A sum of squares for two coupled anharmonic coordinates

(a) A particle in two dimensions has H = −∇² + V with V = x⁴ + x²y² + y⁴/4 − y²/4 (ħ²/2m = 1). E₀ is its lowest energy. Enclose E₀ between a sum of squares and a Gaussian.
(b) As in (a), with V = x⁴ + x²y² + y⁴/4 − y²/2.
(c) As in (a), with V = x⁴ + x²y² + y⁴/4 − y².

Bounds are rounded outwards (lower ones down, upper ones up). Gaps and percentages come from the rounded numbers as printed.

(a) For any real vector field W, H = ΣAᵢ†Aᵢ + U with Aᵢ = ∂ᵢ + Wᵢ and U = V + div W − |W|². So E₀ ≥ min U.

W = (2x/3, 2y/3) has div W = 4/3 and |W|² = 4x²/9 + 4y²/9, so
  U = x⁴ + x²y² + y⁴/4 − 4x²/9 − 25y²/36 + 4/3
    = (x² + y²/4 − 2/9)² + (3/16)(y² − 14/9)² + x²y²/2 + 269/324
and E₀ ≥ 269/324 > 0.830.

W = (5x/4, 3y/4) has div W = 2 and |W|² = 25x²/16 + 9y²/16, so
  U = x⁴ + x²y² + y⁴/4 − 25x²/16 − 13y²/16 + 2
    = (x² + 19y²/40 − 25/32)² + (39/1600)(y² − 75/52)² + x²y²/20 + 557/416
and E₀ ≥ 557/416 > 1.338.

Upper bound. Let ψ² be Gaussian with variances (α, β) and mean 0, so that its kinetic energy is 1/(4α) + 1/(4β). Here ⟨V⟩ = 3α² + αβ + 3β²/4 − β/4. With α = 1/3 and β = 1/2, E₀ ≤ (3/4 + 1/2) + (1/3 + 1/6 + 3/16 − 1/8) = 29/16 < 1.813.

So 1.338 ≤ E₀ ≤ 1.813, a gap of 26% of the zero-point energy (1.84). Numerically (uncertified) E₀ ≈ 1.7733. On the same scale the lower bounds 0.830 and 1.338 miss it by 51% and 24%, and the upper by 2.2%.

(b) W = (x/2, y/2) has div W = 1 and |W|² = x²/4 + y²/4, so
  U = x⁴ + x²y² + y⁴/4 − x²/4 − 3y²/4 + 1
    = (x² − 1/8)² + (1/4)(y² − 3/2)² + x²y² + 27/64
and E₀ ≥ 27/64 > 0.421.

W = (5x/4, y/2) has div W = 7/4 and |W|² = 25x²/16 + y²/4, so
  U = x⁴ + x²y² + y⁴/4 − 25x²/16 − 3y²/4 + 7/4
    = (x² + 5y²/12 − 25/32)² + (11/144)(y² − 57/88)² + x²y²/6 + 3119/2816
and E₀ ≥ 3119/2816 > 1.107.

Upper bound. Here ⟨V⟩ = 3α² + αβ + 3β²/4 − β/2. With α = 1/3 and β = 2/3, E₀ ≤ (3/4 + 3/8) + (1/3 + 2/9 + 1/3 − 1/3) = 121/72 < 1.681.

So 1.107 ≤ E₀ ≤ 1.681, a gap of 31% of the zero-point energy (1.87). Numerically (uncertified) E₀ ≈ 1.6241. On the same scale the lower bounds 0.421 and 1.107 miss it by 64% and 28%, and the upper by 3.0%.

(c) W = (x/2, y/2) has div W = 1 and |W|² = x²/4 + y²/4, so
  U = x⁴ + x²y² + y⁴/4 − x²/4 − 5y²/4 + 1
    = (x² − 1/8)² + (1/4)(y² − 5/2)² + x²y² − 37/64
and E₀ ≥ −37/64 > −0.58.

W = (3x/2, 3y/8) has div W = 15/8 and |W|² = 9x²/4 + 9y²/64, so
  U = x⁴ + x²y² + y⁴/4 − 9x²/4 − 73y²/64 + 15/8
    = (x² + 49y²/100 − 91/80)² + (99/10000)(y² − 115/88)² + x²y²/50 + x²/40 + 6355/11264
and E₀ ≥ 6355/11264 > 0.56.

Upper bound. Here ⟨V⟩ = 3α² + αβ + 3β²/4 − β. With α = 1/3 and β = 2/3, E₀ ≤ (3/4 + 3/8) + (1/3 + 2/9 + 1/3 − 2/3) = 97/72 < 1.35.

So 0.56 ≤ E₀ ≤ 1.35, a gap of 35% of the zero-point energy (2.25). Numerically (uncertified) E₀ ≈ 1.248. On the same scale the lower bounds −0.58 and 0.56 miss it by 81% and 31%, and the upper by 4.5%.